Raising a lower bound for paired electrons, a few operators at a time: the valence electrons of hypofluorous acid with its F–O–H angle at 155°

Hypofluorous acid (FHO, SMILES OF), with its F–O–H angle set to 155°. It lies in the xy plane. Bond lengths in Å: O–F 1.38; O–H 0.97. We keep 14 electrons in 9 localized RHF/cc-pVDZ orbitals, and freeze the other 4. Filled in the mean field: 1 = s(F), 2 = σ(O–H), 3 = σ(O–F), 4 = sp(O), 5 = p(F), 6 = pz(F), 7 = pz(O). Empty: 8 = σ*(O–F), 9 = σ*(O–H).

We keep only the states in which every orbital is empty or holds a pair (seniority zero), so that each orbital is a pseudospin. Let b_p remove the pair from orbital p, and n_p = b_p†b_p. Operators on different orbitals commute, b_p b_p = 0 and b_p b_p† = 1 − n_p. Then H = Σ ε_p n_p + Σ_(p<q) [V_pq n_p n_q + K_pq (b_p†b_q + b_q†b_p)], where ε is the energy of a pair, V the repulsion of two pairs and K the exchange integral. It is defined by these rounded values, in millihartree, and any others are zero.
ε1 = −16301, ε2 = −13612, ε3 = −16183, ε4 = −13606, ε5 = −15202, ε6 = −15206, ε7 = −13414, ε8 = −15227, ε9 = −9453
V12 = 1133, V13 = 2329, V14 = 1291, V15 = 3189, V16 = 3195, V17 = 1292, V18 = 2414, V19 = 969, V23 = 1935, V24 = 2394, V25 = 1202, V26 = 1200, V27 = 2595, V28 = 2062, V29 = 2398, V34 = 2132, V35 = 2477, V36 = 2479, V37 = 2172, V38 = 2454, V39 = 1556, V45 = 1383, V46 = 1368, V47 = 2736, V48 = 2271, V49 = 1986, V56 = 3258, V57 = 1371, V58 = 2537, V59 = 1021, V67 = 1381, V68 = 2539, V69 = 1019, V78 = 2298, V79 = 2088, V89 = 1641
K12 = 1, K13 = 59, K14 = 1, K15 = 170, K16 = 171, K17 = 1, K18 = 80, K19 = 5, K23 = 47, K24 = 37, K25 = 1, K27 = 94, K28 = 45, K29 = 148, K34 = 29, K35 = 33, K36 = 33, K37 = 27, K38 = 244, K39 = 29, K45 = 2, K47 = 75, K48 = 42, K49 = 23, K56 = 46, K58 = 30, K59 = 3, K67 = 2, K68 = 30, K69 = 1, K78 = 30, K79 = 26, K89 = 23

E₀ is the lowest energy of this H for 7 pairs. Leaving out states can only raise the energy, so a lower bound for this H is not one for the whole active space. ⟨H⟩ is linear in the moments, the expectation values of normal-ordered products. As H is real, we can take the state to be real, so that a product and its adjoint have the same moment. Minimizing ⟨H⟩ over all values of the moments that meet a chosen set of necessary conditions is a semidefinite program, and gives a lower bound (the moment or sum-of-squares hierarchy, or bootstrap).

The conditions that we impose are:
- Products of occupations have the moments of some probability distribution over determinants with 7 pairs. Any other moment has the box bounds ±0.5.
- The square O†O has ⟨O†O⟩ ≥ 0 for every real combination O of the operators in a chosen basis, so that their moment matrix ⟨A†B⟩ is positive semidefinite. The basis can hold products of b, b† and n on up to two orbitals. The matrix has a block for each change in the number of pairs: b (with nb), b† (with nb†), b†b (with 1, n and nn), bb and b†b†. A moment enters the program when it first appears in H or in a condition, so a larger basis can bring new unknowns. So we test a candidate on the known part of its matrix, leaving out the operators whose products with it are new moments.

This H is small enough to diagonalize, so we do that first. To make a trial state, we take the main kets of the exact lowest state, and optimize and round their amplitudes. This trial state, which we don't normalize, gives an upper bound. Its kets list the orbitals that hold a pair.
ψ = 200|1 2 3 4 5 6 7⟩ − 30|1 2 4 5 6 7 8⟩ − 12|1 3 4 5 6 7 9⟩ − 5|1 2 3 4 5 6 8⟩ − 5|1 2 3 5 6 7 8⟩ − 5|2 3 4 5 6 7 8⟩ − 3|1 2 3 4 5 7 8⟩ − 3|1 2 3 4 6 7 8⟩ − 3|1 3 4 5 6 7 8⟩ − 3|1 2 3 4 5 6 9⟩ − 2|1 2 3 5 6 7 9⟩ − 2|1 2 4 5 6 7 9⟩ + 2|1 4 5 6 7 8 9⟩
Its energy is U ≈ −61063.723, and its correlation energy, counted from its first ket, is 52. The orbitals hold 2.00, 1.99, 1.96, 2.00, 2.00, 2.00, 2.00, 0.05 and 0.01 electrons, each rounded separately. By the gap we mean U minus the lower bound, and by a gain or loss a rise or fall of the lower bound. We also use E₀ to judge our progress and decide when to stop.

We start with an empty basis. The bound is then −62600.

At each step we look for single operators or small groups that would rule out the current minimizer, and shortlist them, mainly by cheap estimates that use ψ. We try each candidate by solving again, and keep the one that raises the bound most per operator. Those that we show or work through are picked afterwards: the winner, and a sample that favours large gains and violations. Choices are made before rounding, and ties or very near ties are broken arbitrarily. Gains, losses and computed bounds follow from the rounded gaps, so a very small gain or loss shows as zero. Moments, matrix entries, weights and other diagnostics are each rounded from unrounded values, so they can disagree in the last digits, or show as zero when small. Numbers are computed in floating point unless they are called proved. Proved bounds are rounded outwards, and the windows between them come from the printed numbers, as do percentages. By the minimizer we mean the optimal moments, taken near their analytic centre if they aren't unique.

The dual solution is a certificate: it writes ⟨H⟩ as the bound plus nonnegative terms, such as weighted squares. A term's slack is its value in ψ, so the slacks add up to the gap and show where the bound, or ψ, falls short. In a tight certificate, an operator's square can therefore have a large weight only if the operator nearly annihilates ψ. A certificate's split into squares isn't unique, so squares that we quote in different places can come from different splits. In tables, O combines the new operators, and perhaps some already in the basis, so that its square has a negative average at the minimizer.

Step 1. The gap is 1536. We try 15 candidates, and show 9.
Terms with most slack, taking at most one from each block: 488(0.5 + ⟨b3†b8⟩) has 173; 342(0.5 + ⟨b1†b6⟩) has 171.
The off-diagonal moments that lower the minimizer's energy most, relative to ψ, are ⟨b3†b8⟩ = −0.5 (−0.15 in ψ; coefficient 488 in ⟨H⟩, counting every term with this moment), ⟨b1†b6⟩ = −0.5 (0.00 in ψ; coefficient 342 in ⟨H⟩), ⟨b1†b5⟩ = −0.5 (0.00 in ψ; coefficient 340 in ⟨H⟩) and ⟨b2†b9⟩ = −0.5 (−0.06 in ψ; coefficient 296 in ⟨H⟩).
add | O | ⟨O†O⟩ | in ψ | gain
n3, b3†b8 | b3†b8 + 0.4 n3 | −0.24 | 0.061 | 206
b3, b8 | b8 + 0.4 b3 | −0.24 | 0.064 | 179
b1†, b2†, b3† | b1† + b2† + b3† | −3.0 | 0.04 | 107
b1†, b6† | b1† + b6† | −1.0 | <0.01 | 171
b1†, n1b6† | b1† + n1b6† | −1.0 | <0.01 | 171
b2†, b3†, b5† | b2† + b3† + b5† | −3.0 | 0.04 | 81
b5†, n5b1† | b5† + n5b1† | −1.0 | <0.01 | 170
b6†, n6b1† | b6† + n6b1† | −1.0 | <0.01 | 171
n1b6†, n6b1† | n1b6† + n6b1† | −1.0 | <0.01 | 171
We keep n3 and b3†b8. To see why b3†b8 and n3 go together, note that b3†b8|1 2 4 5 6 7 8⟩ = n3|1 2 3 4 5 6 7⟩. These kets have amplitudes −30 and 200 in ψ, so they cancel in b3†b8 + 0.15 n3. Its square averages to 0.00006 in ψ, against 0.022 for b3†b8 alone. The new certificate has n3 in the square of b3†b8 + 0.15 n3, with weight 1590, and its cross terms with n3 supply all of the coefficient 488 of ⟨b3†b8⟩ in ⟨H⟩.

Step 2. The gap is 1330. We try 15 candidates, and show 11.
(a) The minimizer has ⟨b1†b6⟩ = −0.5 (0.00 in ψ; coefficient 342 in ⟨H⟩), ⟨n1⟩ = 1, ⟨n6⟩ = 1 and ⟨n1n6⟩ = 1. For O = b6†b1 + 0.4 n6,
⟨O†O⟩ = [⟨n1⟩ − ⟨n1n6⟩] + 0.16⟨n6⟩ + 0.8⟨b1†b6⟩ = 0.00 + 0.16 − 0.40 = −0.24, against 0.16 in ψ.
Adding b6†b1 and n6 would bring in the new moments ⟨n3b1†b6⟩, ⟨b1†b3†b6b8⟩ and ⟨n6b3†b8⟩, and constrain ⟨b1†b6⟩, whose box-bound term has slack 171. They gain 146, though neither helps alone.
(b) For O = b1† + b6†,
⟨O†O⟩ = [1 − ⟨n1⟩] + [1 − ⟨n6⟩] + 2⟨b1†b6⟩ = 0.00 + 0.00 − 1.00 = −1.00, against less than 0.01 in ψ.
Adding b1† and b6† would constrain ⟨b1†b6⟩, whose box-bound term has slack 171. They gain 171.
(c) The minimizer has ⟨b8†b9⟩ = −0.5 (0.00 in ψ; coefficient 46 in ⟨H⟩), ⟨b2†b8⟩ = −0.5 (−0.01 in ψ; coefficient 90 in ⟨H⟩), ⟨b2†b9⟩ = −0.5 (−0.06 in ψ; coefficient 296 in ⟨H⟩), ⟨n2⟩ = 1, ⟨n8⟩ = 0.02 and ⟨n9⟩ = 0. For O = b8 + b9 + 0.6 b2,
⟨O†O⟩ = ⟨n8⟩ + ⟨n9⟩ + 0.36⟨n2⟩ + 2⟨b8†b9⟩ + 1.2⟨b2†b8⟩ + 1.2⟨b2†b9⟩ = 0.02 + 0.00 + 0.36 − 1.00 − 0.60 − 0.60 = −1.82, against 0.30 in ψ.
Adding b2, b8 and b9 would constrain ⟨b2†b9⟩, ⟨b2†b8⟩ and ⟨b8†b9⟩, whose box-bound terms have slack 130 + 44 + 23 = 197. They gain 186.
Gains from other candidates: the constant, b1†b3 and b6†b1 → 205; b3†b1 → 45; b3†b5 → 24; b3†b9 → 29; b1†, b2† and b5† → 172; b1† and n1b6† → 171; b6† and n6b1† → 171; n1b6† and n6b1† → 171.
We keep b1† and b6†.

Step 3. The gap is 1159. We try 31 candidates, and show 6.
The minimizer has ⟨b1†b3⟩ = −0.5 (0.00 in ψ; coefficient 118 in ⟨H⟩), ⟨b3†b5⟩ = −0.5 (0.00 in ψ; coefficient 66 in ⟨H⟩), ⟨b1†b5⟩ = −0.5 (0.00 in ψ; coefficient 340 in ⟨H⟩), ⟨n1⟩ = 1, ⟨n3⟩ = 0.98 and ⟨n5⟩ = 1. For O = b1† + b3† + b5†,
⟨O†O⟩ = [1 − ⟨n1⟩] + [1 − ⟨n3⟩] + [1 − ⟨n5⟩] + 2⟨b1†b3⟩ + 2⟨b1†b5⟩ + 2⟨b3†b5⟩ = 0.00 + 0.02 + 0.00 − 1.00 − 1.00 − 1.00 = −2.98, against 0.04 in ψ.
Adding b3† and b5† would constrain ⟨b1†b5⟩, ⟨b1†b3⟩, ⟨b5†b6⟩, ⟨b3†b5⟩ and ⟨b3†b6⟩, whose box-bound terms have slack 170 + 59 + 46 + 33 + 33 = 341. They gain 341, and separately they gain 92 and 216.
Other candidates:
add | O | ⟨O†O⟩ | in ψ | gain
b3†b5 | b3†b5 + 0.4 n3 | −0.22 | 0.18 | 24
b5†b1, n5 | b5†b1 + 0.4 n5 | −0.24 | 0.16 | 145
b3†, b5†, b8† | b1† + b5† + 0.9 b3† + 0.5 b8† | −3.7 | 0.10 | 479
b5† | b1† + b5† | −1.0 | <0.01 | 216
b5†, b8† | b1† + b5† + 0.6 b8† | −1.8 | 0.31 | 353
We keep b5†.

Step 4. The gap is 943. We try 31 candidates, and show 11.
(a) The minimizer has ⟨b5†b8⟩ = −0.5 (−0.01 in ψ; coefficient 60 in ⟨H⟩), ⟨b1†b8⟩ = −0.5 (−0.02 in ψ; coefficient 160 in ⟨H⟩), ⟨n1⟩ = 1, ⟨n5⟩ = 1, ⟨n8⟩ = 0.02 and ⟨b1†b5⟩ = 0. For O = b1† + b5† + 0.7 b8†,
⟨O†O⟩ = [1 − ⟨n1⟩] + [1 − ⟨n5⟩] + 0.49[1 − ⟨n8⟩] + 2⟨b1†b5⟩ + 1.4⟨b1†b8⟩ + 1.4⟨b5†b8⟩ = 0.00 + 0.00 + 0.48 + 0.00 − 0.70 − 0.70 = −0.92, against 0.43 in ψ.
Adding b8† would constrain ⟨b1†b8⟩, ⟨b5†b8⟩ and ⟨b6†b8⟩, whose box-bound terms have slack 76 + 29 + 29 = 134. It gains 137.
(b) The minimizer has ⟨b2†b9⟩ = −0.5 (−0.06 in ψ; coefficient 296 in ⟨H⟩), ⟨n2⟩ = 1 and ⟨n9⟩ = 0. For O = b9 + 0.4 b2,
⟨O†O⟩ = ⟨n9⟩ + 0.16⟨n2⟩ + 0.8⟨b2†b9⟩ = 0.00 + 0.16 − 0.40 = −0.24, against 0.12 in ψ.
Adding b2 and b9 would constrain ⟨b2†b9⟩, whose box-bound term has slack 130. They gain 132.
Gains from other candidates: n2 and b2†b9 → 139; b3†b7 → 20; b2, b8 and b9 → 186; b2† → 2; b3† → 125; b4† → 3; n1b3† → 59; n5b8† → 30; n6b8† → 30.
We keep b8†. Note that b1†|2 3 4 5 6 7 8⟩ = b8†|1 2 3 4 5 6 7⟩. These kets have amplitudes −5 and 200 in ψ, so they cancel in b1† + 0.025 b8†. Its square averages to 0.0000024 in ψ, against 0.00061 for b1† alone. The new certificate has b8† in the square of b1† + 0.37 b5† + 0.37 b6† + 0.04 b8†, with weight 1901, and its cross terms with b8† supply all of the coefficient 160 of ⟨b1†b8⟩ in ⟨H⟩.

Step 5. The gap is 806. We try 31 candidates, and show 8.
Slack in each block or other part of the certificate, leaving out any that rounds to zero: box bounds 795, determinants 11.
Terms with most slack: 296(0.5 + ⟨b2†b9⟩) has 130; 188(0.5 + ⟨b2†b7⟩) has 94; 150(0.5 + ⟨b4†b7⟩) has 75.
Off the diagonal, the energy is lowered most by ⟨b2†b9⟩ = −0.5 (−0.06 in ψ; coefficient 296 in ⟨H⟩), ⟨b2†b7⟩ = −0.5 (0.00 in ψ; coefficient 188 in ⟨H⟩) and ⟨b4†b7⟩ = −0.5 (0.00 in ψ; coefficient 150 in ⟨H⟩).
The minimizer has ⟨b8†b9⟩ = −0.5 (0.00 in ψ; coefficient 46 in ⟨H⟩), ⟨b2†b8⟩ = −0.5 (−0.01 in ψ; coefficient 90 in ⟨H⟩), ⟨b2†b9⟩ = −0.5 (−0.06 in ψ; coefficient 296 in ⟨H⟩), ⟨n2⟩ = 1, ⟨n8⟩ = 0.02 and ⟨n9⟩ = 0. For O = b8 + b9 + 0.6 b2,
⟨O†O⟩ = ⟨n8⟩ + ⟨n9⟩ + 0.36⟨n2⟩ + 2⟨b8†b9⟩ + 1.2⟨b2†b8⟩ + 1.2⟨b2†b9⟩ = 0.02 + 0.00 + 0.36 − 1.00 − 0.60 − 0.60 = −1.82, against 0.30 in ψ.
Adding b2, b8 and b9 would constrain ⟨b2†b9⟩, ⟨b2†b8⟩ and ⟨b8†b9⟩, whose box-bound terms have slack 130 + 44 + 23 = 197. They gain 184.
Other candidates:
add | O | ⟨O†O⟩ | in ψ | gain
n2, b2†b9 | b2†b9 + 0.4 n2 | −0.24 | 0.12 | 138
b2† | b2† + b5† | −1.0 | <0.01 | 46
b3† | b3† + b6† | −1.0 | 0.03 | 126
b3†, b9† | b3† + b6† + 0.6 b9† | −1.8 | 0.37 | 168
b4† | b4† + b5† | −1.0 | <0.01 | 44
n1b7† | b1† + n1b7† | −1.0 | <0.01 | 1
n6b3† | b6† + n6b3† | −1.0 | 0.03 | 33
We keep b3†. Note that b3†|1 2 4 5 6 7 8⟩ = b8†|1 2 3 4 5 6 7⟩. These kets have amplitudes −30 and 200 in ψ, so they cancel in b3† + 0.15 b8†. Its square averages to 0.00011 in ψ, against 0.022 for b3† alone. The new certificate has b3† in the square of b3† + 0.15 b8† + 0.04 b1† + …, with weight 1593, and its cross terms with b3† supply all of the coefficient 118 of ⟨b1†b3⟩ in ⟨H⟩.

Step 6. The gap is 680. We try 31 candidates, and show 10.
(a) The minimizer has ⟨b6†b7⟩ = −0.5 (0.00 in ψ; coefficient 4 in ⟨H⟩), ⟨n6⟩ = 1.00 and ⟨n7⟩ = 1. For O = b6† + b7†,
⟨O†O⟩ = [1 − ⟨n6⟩] + [1 − ⟨n7⟩] + 2⟨b6†b7⟩ = 0.00 + 0.00 − 1.00 = −1.00, against less than 0.01 in ψ.
Adding b7† would bring in the new moment ⟨b5†b7⟩, and constrain ⟨b7†b8⟩, ⟨b3†b7⟩, ⟨b6†b7⟩ and ⟨b1†b7⟩, whose box-bound terms have slack 29 + 27 + 2 + 1 = 59. It gains 59.
(b) The minimizer has ⟨b2†b7⟩ = −0.5 (0.00 in ψ; coefficient 188 in ⟨H⟩) and ⟨b2†b4⟩ = −0.5 (0.00 in ψ; coefficient 74 in ⟨H⟩). For A = b1†, B = b2†, C = b4† and D = b7†,
⟨A†A⟩ = 1 − ⟨n1⟩ = 0.00
⟨A†B⟩ = ⟨b1†b2⟩ = −0.5, ⟨B†B⟩ = 1 − ⟨n2⟩ = 0
⟨A†C⟩ = ⟨b1†b4⟩ = −0.5, ⟨B†C⟩ = ⟨b2†b4⟩ = −0.5, ⟨C†C⟩ = 1 − ⟨n4⟩ = 0
⟨A†D⟩ = ⟨b1†b7⟩ = −0.5, ⟨B†D⟩ = ⟨b2†b7⟩ = −0.5, ⟨C†D⟩ = ⟨b4†b7⟩ = −0.5, ⟨D†D⟩ = 1 − ⟨n7⟩ = 0
So O = A + B + C + D has ⟨O†O⟩ = −6.0, against 0.01 in ψ.
Adding b2†, b4† and b7† would bring in the new moments ⟨b2†b6⟩, ⟨b4†b6⟩ and ⟨b5†b7⟩, and constrain ⟨b2†b7⟩, ⟨b4†b7⟩, ⟨b2†b3⟩, ⟨b2†b8⟩ and 11 more, whose box-bound terms have slack 94 + 75 + 47 + 44 + 170 = 430. They gain 432, and separately they gain 93, 73 and 59.
Gains from other candidates: n2 and b2†b9 → 138; b2, b8 and b9 → 185; b2† → 93; b2† and b4† → 203; b4† → 73; n2b7† and n7b2† → 94; n8b2† → 44; n5b4† → 2.
We keep b2†, b4† and b7†. The new certificate has b2† in the square of b2† + 0.05 b7† + …, with weight 2082, and its cross terms with b2† supply all of the coefficient 188 of ⟨b2†b7⟩ in ⟨H⟩.

Step 7. The gap is 248.3. We try 18 candidates, and show 10.
Terms with most slack: 296(0.5 + ⟨b2†b9⟩) has 130; 58(0.5 + ⟨b3†b9⟩) has 28.
(a) The minimizer has ⟨b2†b9⟩ = −0.5 (−0.06 in ψ; coefficient 296 in ⟨H⟩), ⟨n2⟩ = 1.00 and ⟨n2n9⟩ = 0. For O = b2† + 0.4 n2b9†,
⟨O†O⟩ = [1 − ⟨n2⟩] + 0.16[⟨n2⟩ − ⟨n2n9⟩] + 0.8⟨b2†b9⟩ = 0.00 + 0.16 − 0.40 = −0.24, against 0.12 in ψ.
Adding n2b9† would bring in 7 new moments, and constrain ⟨b2†b9⟩, whose box-bound term has slack 130. It gains 136.1.
(b) The minimizer has ⟨b4†b9⟩ = −0.5 (−0.01 in ψ; coefficient 46 in ⟨H⟩), ⟨n4⟩ = 1.00 and ⟨n4n9⟩ = 0.00. For O = b4† + 0.4 n4b9†,
⟨O†O⟩ = [1 − ⟨n4⟩] + 0.16[⟨n4⟩ − ⟨n4n9⟩] + 0.8⟨b4†b9⟩ = 0.00 + 0.16 − 0.40 = −0.24, against 0.15 in ψ.
Adding n4b9† would bring in 7 new moments, and constrain ⟨b4†b9⟩, whose box-bound term has slack 23. It gains 22.1.
(c) The minimizer has ⟨b6†b9⟩ = −0.5 (0.00 in ψ; coefficient 2 in ⟨H⟩), ⟨n6⟩ = 1.00, ⟨n9⟩ = 0.00 and ⟨b2†b6⟩ = 0.00. For O = b2† + b6† + 0.7 b9†,
⟨O†O⟩ = [1 − ⟨n2⟩] + [1 − ⟨n6⟩] + 0.49[1 − ⟨n9⟩] + 2⟨b2†b6⟩ + 1.4⟨b2†b9⟩ + 1.4⟨b6†b9⟩ = 0.00 + 0.00 + 0.49 + 0.00 − 0.70 − 0.70 = −0.91, against 0.41 in ψ.
Adding b9† would constrain ⟨b2†b9⟩, ⟨b3†b9⟩, ⟨b7†b9⟩, ⟨b8†b9⟩ and 4 more, whose box-bound terms have slack 130 + 28 + 25 + 23 + 32 = 238. It gains 232.2.
Gains from other candidates: n2 and b2†b9 → 133.9; b3†b9 → 27.6; b2, b8 and b9 → 148.5; n1b9† → 4.9; n2b9† and n9b2† → 136.1; n3b9† → 24.2; n8b9† and n9b8† → 23.0.
We keep b9†. Note that b2†|1 3 4 5 6 7 9⟩ = b9†|1 2 3 4 5 6 7⟩. These kets have amplitudes −12 and 200 in ψ, so they cancel in b2† + 0.06 b9†. Its square averages to 0.00023 in ψ, against 0.0038 for b2† alone. The new certificate has b9† in the square of b2† + 0.2 b3† + 0.18 b7† + 0.07 b9† + …, with weight 2072, and its cross terms with b9† supply all of the coefficient 296 of ⟨b2†b9⟩ in ⟨H⟩.

Step 8. The gap is 16.07. We try 14 candidates, and show 7.
Slack by part: box bounds 15.1, determinants 0.7, b† 0.3.
Terms with most slack: 30(0.5 + ⟨b8†b9⟩) has 15.1.
(a) The minimizer has ⟨b8†b9⟩ = −0.5 (0.00 in ψ; coefficient 46 in ⟨H⟩), ⟨n8⟩ = 0.02, ⟨n9⟩ = 0.00 and ⟨n8n9⟩ = 0.00. For O = n8 + b8†b9,
⟨O†O⟩ = ⟨n8⟩ + [⟨n9⟩ − ⟨n8n9⟩] + 2⟨b8†b9⟩ = 0.02 + 0.00 − 1.00 = −0.98, against 0.03 in ψ.
Adding n8 and b8†b9 would bring in the new moment ⟨n3b8†b9⟩, and constrain ⟨b8†b9⟩, whose box-bound term has slack 15.1. They gain 14.90, though neither helps alone.
(b) For O = b8 + b9,
⟨O†O⟩ = ⟨n8⟩ + ⟨n9⟩ + 2⟨b8†b9⟩ = 0.02 + 0.00 − 1.00 = −0.98, against 0.03 in ψ.
Adding b8 and b9 would constrain ⟨b8†b9⟩, whose box-bound term has slack 15.1. They gain 14.73.
(c) For O = n9b8† + 0.4 b9†,
⟨O†O⟩ = [⟨n9⟩ − ⟨n8n9⟩] + 0.16[1 − ⟨n9⟩] + 0.8⟨b8†b9⟩ = 0.00 + 0.16 − 0.40 = −0.24, against 0.17 in ψ.
Adding n9b8† would bring in 7 new moments, and constrain ⟨b8†b9⟩, whose box-bound term has slack 15.1. It gains 13.47.
Gains from other candidates: the constant, n8 and b8†b9 → 14.90; b9†b8 and n9 → 14.76; n8b9† → 10.52; n8b9† and n9b8† → 14.91.
We keep n9b8†.

If a square averages to −v at the minimizer, forcing it up to zero should raise the bound by about kv²/2, where k is its stiffness. A new operator often gains more than that, since it allows other squares too. One extra solve gives the stiffness of every square: 1/k = gᵀ(∇²Φ)⁻¹g, where g is the gradient of that average with respect to the independent moments, and Φ = −μ Σ log det is the interior-point solver's barrier, summed over the blocks and scalar inequalities, at the central path's point with μ = gap/200. These estimates can be a poor guide, so we leave them out at steps where box bounds account for much of the gap, and out of a step's table, or its set of worked examples, if that has an estimate far above the gap.

Step 9. The gap is 2.597. We try 17 candidates, and show 5.
Terms with most slack: the square of n9b8† + 0.84 b2† + 0.41 b3† + 0.3 b4† + … with weight 211 has 2.2.
(a) The minimizer has ⟨b8†b9⟩ = −0.062 (0.00 in ψ; coefficient 46 in ⟨H⟩), ⟨n8⟩ = 0.02, ⟨n9⟩ = 0.00 and ⟨n8n9⟩ = 0.00. For O = n9 + 0.9 b9†b8,
⟨O†O⟩ = ⟨n9⟩ + 0.81[⟨n8⟩ − ⟨n8n9⟩] + 1.8⟨b8†b9⟩ = 0.000 + 0.016 − 0.112 = −0.096, against 0.029 in ψ.
Adding b9†b8 and n9 would bring in the new moments ⟨n3b8†b9⟩ and ⟨n8b3†b9⟩, and give the enlarged matrix the lowest eigenvalue −0.048, whose eigenvector's square has stiffness 2700, which suggests a gain of 3.1, except that a gain can't exceed the gap. They gain 1.288, though neither helps alone.
(b) The minimizer has ⟨b8†b9⟩ = −0.06 (0.00 in ψ; coefficient 46 in ⟨H⟩). For A = n9b8† and B = n8b9†,
⟨A†A⟩ = ⟨n9⟩ − ⟨n8n9⟩ = 0.00
⟨A†B⟩ = ⟨b8†b9⟩ = −0.062, ⟨B†B⟩ = ⟨n8⟩ − ⟨n8n9⟩ = 0.02
So O = A + 0.9B has ⟨O†O⟩ = −0.10, against 0.029 in ψ.
Adding n8b9† would bring in 7 new moments, and give eigenvalue −0.051 and stiffness 2300, so we expect 3.0, except that a gain can't exceed the gap. It gains 1.439.
(c) For O = b8†b9 + 0.8 n8,
⟨O†O⟩ = [⟨n9⟩ − ⟨n8n9⟩] + 0.64⟨n8⟩ + 1.6⟨b8†b9⟩ = 0.000 + 0.013 − 0.099 = −0.086, against 0.024 in ψ.
Adding n8 and b8†b9 would bring in the new moment ⟨n3b8†b9⟩, and give eigenvalue −0.048 and stiffness 2700, so we expect 3.1, except that a gain can't exceed the gap. They gain 1.432, though neither helps alone.
Gains from other candidates: b8 and b9 → 1.262; n8b2† → 0.668.
We keep n8b9†. The new certificate has n8b9† in the square of n9b8† + 0.34 n8b9†, with weight 44, and its cross terms with n8b9† supply 30 of the coefficient 46 of ⟨b8†b9⟩ in ⟨H⟩.

Step 10. The gap is 1.158. We try 24 candidates, and show 12.
Slack by part: determinants 0.48, b† 0.68.
(a) The minimizer has ⟨n8⟩ = 0.0253 (0.0244 in ψ) and ⟨b2†b9⟩ = −0.0625 (−0.0598 in ψ; coefficient 296 in ⟨H⟩). For A = b2†, B = n8b2† and C = b9†,
⟨A†A⟩ = 1 − ⟨n2⟩ = 0.0041
⟨A†B⟩ = ⟨n8⟩ − ⟨n2n8⟩ = 0.00139, ⟨B†B⟩ = ⟨n8⟩ − ⟨n2n8⟩ = 0.0014
⟨A†C⟩ = ⟨b2†b9⟩ = −0.0625, ⟨B†C⟩ = ⟨n8b2†b9⟩ = −0.001, ⟨C†C⟩ = 1 − ⟨n9⟩ = 1.00
So O = A − 0.6B + 0.06C has ⟨O†O⟩ = −0.00089, against 0.000068 in ψ.
Adding n8b2† would bring in 6 new moments, and give eigenvalue −0.00067 and stiffness 97000, so we expect 0.022. It gains 0.179.
(b) The minimizer has ⟨n4n9⟩ = 0.00414 (0.00391 in ψ). For A = n9b4† and B = b9†,
⟨A†A⟩ = ⟨n9⟩ − ⟨n4n9⟩ = 0
⟨A†B⟩ = ⟨b4†b9⟩ = −0.013, ⟨B†B⟩ = 1 − ⟨n9⟩ = 1.00
So O = A + 0.01B has ⟨O†O⟩ = −0.00016, against 0.000002 in ψ.
Adding n9b4† would bring in 6 new moments, and give eigenvalue −0.00028 and stiffness 160000, so we expect 0.006. It gains 0.006.
(c) The minimizer has ⟨n8⟩ = 0.0253 (0.0244 in ψ). For A = b3†, B = n8b3† and C = b9†,
⟨A†A⟩ = 1 − ⟨n3⟩ = 0.02225
⟨A†B⟩ = ⟨n8⟩ − ⟨n3n8⟩ = 0.02225, ⟨B†B⟩ = ⟨n8⟩ − ⟨n3n8⟩ = 0.02225
⟨A†C⟩ = ⟨b3†b9⟩ = −0.0144, ⟨B†C⟩ = ⟨n8b3†b9⟩ = 0.0008, ⟨C†C⟩ = 1 − ⟨n9⟩ = 1.00
So O = A − B + 0.02C has ⟨O†O⟩ = −0.00021, against 0.00011 in ψ.
Adding n8b3† would bring in 6 new moments, and give eigenvalue −0.00015 and stiffness 8600000, so we expect 0.10. It gains 0.152.
Gains from other candidates: the constant, b8†b2 and b8†b9 → 0.463; b8†b2, n8 and b8†b9 → 0.472; b2, b8 and b9 → 0.088; n9b1† → 0.111; n8b6† and n9b6† → 0.064; n9b7† → 0.045; b1†b9† and b8†b9† → 0.111; b2†b8† and b8†b9† → 0.179; b3†b8† and b8†b9† → 0.152.
We keep n8b2†.

With 14 operators added, the bound is −61064.702 and the gap is 0.979. We stop here to keep the program small.

To see which of the first 9 choices still matter, we take each out of the final basis in turn:
operators | gain when added | loss if removed now
n3, b3†b8 | 206 | 0.000
b1†, b6† | 171 | 598
b5† | 216 | 284.6
b8† | 137 | 260.3
b3† | 126 | 258.3
b2†, b4†, b7† | 432 | 575
b9† | 232.2 | 224.3
n9b8† | 13.47 | 4.37
n8b9† | 1.439 | 0.950

A cheaper search takes the candidate with the highest score per operator at each step, without trying the others. Let −v be the lowest eigenvalue that the candidate's block would have at the minimizer, and s the average in ψ of that eigenvector's square. From the same start, each score picks up to 13 operators, and stops sooner if it finds no candidate that fits. These are its picks, and the gap after each:
By the violation v: b1†, b2† and b3† → 1429; b4† → 1362; b5† → 1156; b7† → 959; b6† → 707; b8† → 248.3; b9† → 16.07; n8b9† and n9b8† → 1.158; n8b2† → 0.979; n9b7† → 0.945.
By the relative violation v/(v + s): b5† and b6† → 1490; b1† → 1149; n5b4† → 1147; n6b7† → 1145; b4† → 1144; n1b7† → 1143; b7† → 1068; b2† → 935; b3† → 707; b8† → 248.3; b9† → 16.07; n1b2† → 16.06.
By their product v²/(v + s): b3†, b6† and b7† → 1474; b1† → 1243; b5† → 994; b4† → 887; b2† → 707; b8† → 248.3; b9† → 16.07; n8b9† and n9b8† → 1.158; n8b2† → 0.979; n9b7† → 0.945.
The search above left 1.158 after 13 operators.

For a proof in whole numbers, we take the conditions that we chose, and leave out operators or split blocks wherever that loses little. We then search for whole numbers near their sum-of-squares certificate for 10⟨H⟩, by lattice reduction and simulated annealing. Each Gram matrix Z below is given by its lower triangle. It is positive semidefinite, since in Gaussian elimination every pivot is positive, and so Σ Z_AB ⟨A†B⟩ ≥ 0.

n8b2†: 43802
b1†: 0 28220
b2†: −23089 10 23056
b3†: 0 590 470 15883
b4†: 0 10 370 290 14036
b6†: 0 1710 0 330 0 11405
b5†: 0 1700 10 330 20 460 11398
b7†: 0 10 940 270 750 20 0 9430
b8†: 348 800 102 2440 420 300 300 300 422
n9b8†: 0 0 0 0 0 0 0 0 −1 421
n8b9†: 2898 0 −1449 0 0 0 0 0 24 148 247
b9†: −1449 50 1480 290 230 10 30 260 58 0 −91 106
Pivots: 43802, 28220, 10885, 15850, 14019, 11296, 11279, 9309, 0.08, 409, 2.7, 0.08

Subtract the averages of all these from 10⟨H⟩. For example, these coefficients of 10⟨H⟩ split as follows:
⟨b1†b8⟩: 1600 = 1600 (b†)
⟨b2†b8⟩: 900 = 900 (b†)
⟨b2†b9⟩: 2960 = 2960 (b†)
⟨b3†b8⟩: 4880 = 4880 (b†)
⟨b4†b8⟩: 840 = 840 (b†)
⟨b5†b8⟩: 600 = 600 (b†)
⟨b6†b8⟩: 600 = 600 (b†)
⟨b7†b8⟩: 600 = 600 (b†)
⟨b7†b9⟩: 520 = 520 (b†)
The part of the remainder that has only occupations is −113956 − 134790⟨n1⟩ − 113064⟨n2⟩ − 145947⟨n3⟩ − 122024⟨n4⟩ − 140622⟨n5⟩ − 140655⟨n6⟩ − 124710⟨n7⟩ − 149537⟨n8⟩ − 94843⟨n9⟩ + 11330⟨n1n2⟩ + 23290⟨n1n3⟩ + 12910⟨n1n4⟩ + 31890⟨n1n5⟩ + 31950⟨n1n6⟩ + 12920⟨n1n7⟩ + 24140⟨n1n8⟩ + 9690⟨n1n9⟩ + 19350⟨n2n3⟩ + 23940⟨n2n4⟩ + 12020⟨n2n5⟩ + 12000⟨n2n6⟩ + 25950⟨n2n7⟩ + 18244⟨n2n8⟩ + 23980⟨n2n9⟩ + 21320⟨n3n4⟩ + 24770⟨n3n5⟩ + 24790⟨n3n6⟩ + 21720⟨n3n7⟩ + 24540⟨n3n8⟩ + 15560⟨n3n9⟩ + 13830⟨n4n5⟩ + 13680⟨n4n6⟩ + 27360⟨n4n7⟩ + 22710⟨n4n8⟩ + 19860⟨n4n9⟩ + 32580⟨n5n6⟩ + 13710⟨n5n7⟩ + 25370⟨n5n8⟩ + 10210⟨n5n9⟩ + 13810⟨n6n7⟩ + 25390⟨n6n8⟩ + 10190⟨n6n9⟩ + 22980⟨n7n8⟩ + 20880⟨n7n9⟩ + 16894⟨n8n9⟩.
Its lowest values on determinants are −610648 on n1n2n3n4n5n6n7, −610644 on n1n2n4n5n6n7n8, −610627 on n1n3n4n5n6n7n9, −610551 on n1n2n3n4n5n6n8, −610537 on n1n2n3n5n6n7n8 and −610451 on n2n3n4n5n6n7n8.
Every other moment cancels.
So E₀ ≥ −610648/10. The computed bound was −61064.702, so this shorter proof gives up 0.098.

With the trial state, we have proved −61064.800 ≤ E₀ ≤ −61063.722, a window of 1.078, or 2.1% of ψ's correlation energy. Our earlier diagonalization gave E₀ ≈ −61063.854, so the lower bound is off by 0.946 and the upper by 0.132.